⁹¹Rh in the p1/2–g9/2 shell model with pairing and quadrupole forces, spin 1/2

⁹¹Rh is modelled as seven protons and eight neutrons outside an inert ⁷⁶Sr core, in the finite basis of the orbits 1p1/2 and 0g9/2 at ε = 0 and 0.9 MeV. They interact only through isovector pairing of time-reversed states, with G = 0.25 MeV (so that a J = 0 pair in one orbit gains (j + ½)G), and the force −0.05 MeV·(r₁r₂/b²)² P₂(cos θ₁₂) between distinct nucleons, for oscillator orbitals of length b. Bound E, the lowest of the 501 levels with spin I = 1/2 and either parity.

After allowing for any numerical error, bounds are rounded outwards (lower ones down, upper ones up). Gaps come from the printed numbers.

Diagonal elements of the interaction V, in MeV:
p1/2–p1/2, J = 0, 1: −0.25, 0
p1/2–g9/2, J = 4, 5: 0, 0 (T = 0) and 0, 0 (T = 1)
g9/2–g9/2, J = 0…9: −1.62, −0.32, −0.24, −0.13, −0.01, 0.11, 0.18, 0.18, 0.07, −0.20
Between J = 0 pairs in p1/2, g9/2, V ≈ [−0.25, −0.56; −0.56, −1.62].

Average over all determinants of protons (p1/2)² (g9/2)⁵, neutrons (p1/2)² (g9/2)⁶. Pair counts times means of the unrounded V, isospin 0 then 1, are 3·0 + 3·(−0.2500) for p1/2–p1/2 and 16.5·(−0.0333) + 38.5·0.0130 for g9/2–g9/2, with a mean of 0 for the other 44 pairs. With Σε = 9.9, this centroid, taken without regard to spin, is 9.10.

H is the sum over 105 pairs of V + (ε₁ + ε₂)/14, whose lowest eigenvalues, with their (J, T), are at least −1.704 (0⁺, 1), −0.194 (1⁺, 0), −0.111 (2⁺, 1) and −0.072 (9⁺, 0). So E ≥ 105·(−1.704) ≥ −178.92. By Sasaki's bound one pair state holds at most (15 − 1)/2 = 7 pairs, so filling the multiplets gives E ≥ 21·(−1.704) + 21·(−0.194) + 63·(−0.111) ≥ −46.86.

Minimizing ⟨H⟩ over two-body density matrices that obey necessary conditions gives a lower bound. Coupled to good angular momentum, the matrix has 18 entries, with ⟨I²⟩ = 3/4 and ⟨T²⟩ ≥ 3/4. D, Q and G require ⟨O†O⟩ ≥ 0 for O = aa, a†a† and a†a, and T1 and T2 require ⟨O†O + OO†⟩ ≥ 0 for a†a†a† and a†a†a, in blocks labelled by the rank, parity and isospin of O. Where a row's optimum clearly violates a block not yet imposed, one is named.
conditions | blocks, largest size | E ≥ | gap | violated eigenvalue | time
D | 14, 2 | −96.42 | 2169% | G(1⁺, 0): −20 | 10 ms
DQ | 28, 2 | −27.18 | 680% | G(1⁺, 0): −2.8 | 20 ms
DG | 38, 2 | 0.08 | 94% | Q(6⁺, 1): −0.066 | 30 ms
DQG | 52, 2 | 0.59 | 83% | T2(5/2⁺, 1/2): −0.30 | 30 ms
+T1 | 93, 5 | 1.49 | 64% | T2(5/2⁺, 1/2): −0.14 | 80 ms
+T2 | 140, 16 | 2.81 | 35% | – | 0.2 s
From above, diagonalization in the better parity sector (11,736 states, 1 s) gives 4.45. So 2.81 ≤ E ≤ 4.45 MeV, with the lower bound from the +T2 row, whose own certificate isn't printed. Gaps to that upper bound are shares of 4.65 MeV, the trial state's gain below the centroid.

In the trial state, the DQG certificate's squares make up its gap of 3.86 MeV (G 67%, Q 33%). Of its 24 G blocks, these matter most. Listed, from unrounded values, are the lowest eigenvalue at the DQ optimum, the MeV lost if the block is dropped, its squares' value in the trial state, and the main transitions in its leading square.
block | eigenvalue | loss | value | transitions
(7⁺, 0) | −1.10 | 1.1 | 0.14 | 100% g9/2→g9/2
(3⁺, 0) | −0.89 | 0.79 | 0.08 | 100% g9/2→g9/2
(5⁺, 0) | −1.12 | 0.53 | 0.05 | 100% g9/2→g9/2
(1⁺, 1) | −1.06 | 0.28 | 0.34 | 100% g9/2→g9/2
(5⁻, 0) | −1.77 | 0.23 | 0.79 | 94% g9/2→p1/2, 6% p1/2→g9/2
(4⁻, 0) | −1.77 | 0.23 | 0.65 | 94% g9/2→p1/2, 6% p1/2→g9/2
(9⁺, 0) | −1.10 | 0.18 | 0.04 | 100% g9/2→g9/2
(1⁺, 0) | −2.76 | 0.098 | 0.43 | 99% p1/2→p1/2

The orbits' occupations (uncertified), and the number of pairs in the fullest J = 0 isotriplet:
optimum | p1/2 | g9/2 | pairs
DQ | 2.42 | 12.58 | 21.74
DQG | 3.89 | 11.11 | 4.21
+T1 | 3.62 | 11.38 | 4.38
+T2 | 3.79 | 11.21 | 4.05
diagonalization | 2.92 | 12.08 | 3.99

With ⟨H⟩ ≤ 4.45 added, the last rung proves that the lowest state has, on average, 2.15 to 4.00 nucleons in p1/2 and 10.99 to 12.85 in g9/2.